The equation of state of the Hubbard model with exchange on a chain with four-rings and four sites per cell

Spin-½ electrons move on an infinite one-dimensional lattice with sites A, B, C and D in each cell. Each cell's bonds, with the far end's cell offset in brackets, are of four types:
  α: A–C
  β: B–C, A–B(1)
  γ: B–D
  δ: A–A(1), C–C(1)
Coordination numbers are 4 for A and C, 3 for B, and 1 for D.

  H = Σ_bonds [−t T_ij + J S_i·S_j] + Σ_sites U d_i,

with T_ij = Σ_σ (c†_iσ c_jσ + h.c.), n_i = n_i↑ + n_i↓, d_i = n_i↑ n_i↓ and S_i the spin at i. Here t = 1, J = −0.4 and U = 16. Let e(n) be the ground-state energy per site at n electrons per site. What do bounds on it prove about the chemical potential, the charge gap at n = 1/4 and phase separation?

Bounds are rounded outwards (lower ones down, upper ones up), the lines' intercepts down and trial values Φ up; a tiny safety margin can shift even round values. Percentages come from the printed numbers.

Lower bounds come from Anderson's argument. In a symmetry-averaged state equivalent terms have equal means, so one cell of H − μ Σ n_i has the same mean as any cluster operator h with the same total coefficient for each type of term. That mean is at least the lowest level of h over all particle numbers, or the sum of these if several clusters share h. The equivalent sites are A ~ C. The coefficients are optimized on the sites A0 C0 B1 C1 (I) and A0 B1 C1 D1 (II), and then on A0 A1 C1 A2 B2 C2 D2 C3, there with T_ij and S_i·S_j allowed on further pairs, in 7 s a point. Sites are named by position, so B1 is site B of cell 1. Upper bounds are from matrix-product states of bond dimension up to 56. The gap between the two is given relative to the energy that the upper bound gains over uncorrelated sites, filled at random so as to minimize just the on-site terms.

At n = 1/4, with sites numbered from 1 as listed, the coefficients on four sites, at μ = −1.89, round to
  h on I = −T_12 − 0.23 T_13 − 1.77 T_34 − 2 T_24 − 0.4 S_1·S_2 − 2.04 S_1·S_3 + 1.24 S_3·S_4 − 0.8 S_2·S_4 + 6.73 d_1 + 12.21 d_2 + 13.06 d_4 + 16.29 d_3 + 0.06 n_1 + 1.57 n_2 + 2.15 n_4 + 1.36 n_3.
  h on II = −T_24 − 0.4 S_2·S_4 − 0.29 d_2 + 16 d_4 + 0.53 n_2 + 1.89 n_4.
With 0, 1, 2, … electrons the lowest levels are about 0.00, −1.256, −1.263, −0.65, 2.78, 9.78, 22.83, 39.78, 58.57 on I; 0.000, 0.000, 0.000, 0.000, 0.000, 0.001, 0.005, 2.60, 20.55 on II. The proved minima give e ≥ [−1.2633 − 0.0001 − 1.89]/4 ≥ −0.789. A separate certificate, not shown, has less rounded coefficients, and its own minima over all particle numbers give −0.787.

The table's other lower bounds, including all those on 8 sites, come from separate certificates that are not shown. Unless stated otherwise, what follows uses the better lower bound in each row. Each certificate holds at every density, as a line of slope μ below e(n).
n | lower bound, 4 sites | lower bound, 8 sites | upper bound | uncorrelated sites | gap | the better bound's line
1/8 | −0.451 | −0.428 | −0.397 | 0 | 7.8% | −0.081 − 2.782n
1/4 | −0.787 | −0.711 | −0.632 | 0 | 13% | −0.37 − 1.364n
3/8 | −1.014 | −0.818 | −0.752 | 0 | 8.8% | −0.613 − 0.548n
1/2 | −1.108 | −0.877 | −0.796 | 0 | 10% | −0.712 − 0.33n
5/8 | −1.042 | −0.825 | −0.745 | 0 | 11% | −1.307 + 0.77n
3/4 | −0.853 | −0.706 | −0.632 | 0 | 12% | −1.574 + 1.157n
7/8 | −0.585 | −0.520 | −0.475 | 0 | 9.5% | −2.178 + 1.894n
1 | −0.200 | −0.151 | −0.149 | 0 | 1.3% | −8.15 + 7.999n
5/4 | 3.147 | 3.294 | 3.370 | 4.000 | 12% | −15.26 + 14.843n
Exactly, e(0) = 0 and e(2) = 16.

Since e is convex, its slopes on either side of n lie between those of any chords to a lower and a higher density. The best chords give:
  n = 1/8: μ ≥ (−0.428 − 0)/0.125 ≥ −3.43 and μ ≤ (−0.632 + 0.428)/0.125 ≤ −1.63
  n = 1/4: μ ≥ (−0.711 + 0.397)/0.125 ≥ −2.52 and μ ≤ (−0.796 + 0.711)/0.25 ≤ −0.34
  n = 3/8: μ ≥ (−0.818 + 0.632)/0.125 ≥ −1.49 and μ ≤ (−0.796 + 0.818)/0.125 ≤ 0.18
  n = 1/2: μ ≥ (−0.877 + 0.632)/0.25 ≥ −0.98 and μ ≤ (−0.632 + 0.877)/0.25 ≤ 0.98
  n = 5/8: μ ≥ (−0.825 + 0.796)/0.125 ≥ −0.24 and μ ≤ (−0.475 + 0.825)/0.25 ≤ 1.40
  n = 3/4: μ ≥ (−0.706 + 0.796)/0.25 ≥ 0.36 and μ ≤ (−0.475 + 0.706)/0.125 ≤ 1.85
  n = 7/8: μ ≥ (−0.520 + 0.745)/0.25 ≥ 0.90 and μ ≤ (−0.149 + 0.520)/0.125 ≤ 2.97
  n = 1: μ ≥ (−0.151 + 0.475)/0.125 ≥ 2.59 and μ ≤ (3.370 + 0.151)/0.25 ≤ 14.09
  n = 5/4: μ ≥ (3.294 + 0.149)/0.25 ≥ 13.77 and μ ≤ (16 − 3.294)/0.75 ≤ 16.95
The charge gap at n = 1/4, the jump of the slope, is at most −0.34 + 2.52 = 2.18. Chords cannot show that it is positive.

If two densities coexist, e is linear between them. That rules out these pairs, and any that enclose them:
  0 and 1/4: mixed with weights 1/2 and 1/2, they have energy at least −0.356, but e(1/8) ≤ −0.397;
  1/8 and 3/8: mixed with weights 1/2 and 1/2, they have energy at least −0.623, but e(1/4) ≤ −0.632;
  1/4 and 5/8: mixed with weights 1/3 and 2/3, they have energy at least −0.787, but e(1/2) ≤ −0.796;
  3/8 and 3/4: mixed with weights 2/3 and 1/3, they have energy at least −0.781, but e(1/2) ≤ −0.796;
  3/4 and 1: mixed with weights 1/2 and 1/2, they have energy at least −0.429, but e(7/8) ≤ −0.475;
  7/8 and 5/4: mixed with weights 2/3 and 1/3, they have energy at least 0.751, but e(1) ≤ −0.149;
  1 and 2: mixed with weights 3/4 and 1/4, they have energy at least 3.886, but e(5/4) ≤ 3.370.

At a given μ the density minimizes e − μn. A line a + sn and a trial value Φ of e − μn then require a + (s − μ)n ≤ Φ.
  At μ = 0.5 the state with n = 5/8 reaches −1.057, so n ≥ (−1.057 + 0.613)/(−0.548 − 0.5) ≥ 0.42 and n ≤ (−1.057 + 1.574)/(1.157 − 0.5) ≤ 0.79.
  At μ = 4.5 the state with n = 1 reaches −4.649, so n ≥ (−4.649 + 2.178)/(1.894 − 4.5) ≥ 0.94 and n ≤ (−4.649 + 8.150)/(7.999 − 4.5) ≤ 1.01.
  At μ = 8 the state with n = 1 reaches −8.149, so n ≥ (−8.149 + 2.178)/(1.894 − 8) ≥ 0.97 and n ≤ (−8.149 + 15.260)/(14.843 − 8) ≤ 1.04.
  At μ = 11.5 the state with n = 1 reaches −11.649, so n ≥ (−11.649 + 8.150)/(7.999 − 11.5) ≥ 0.99 and n ≤ (−11.649 + 15.260)/(14.843 − 11.5) ≤ 1.09.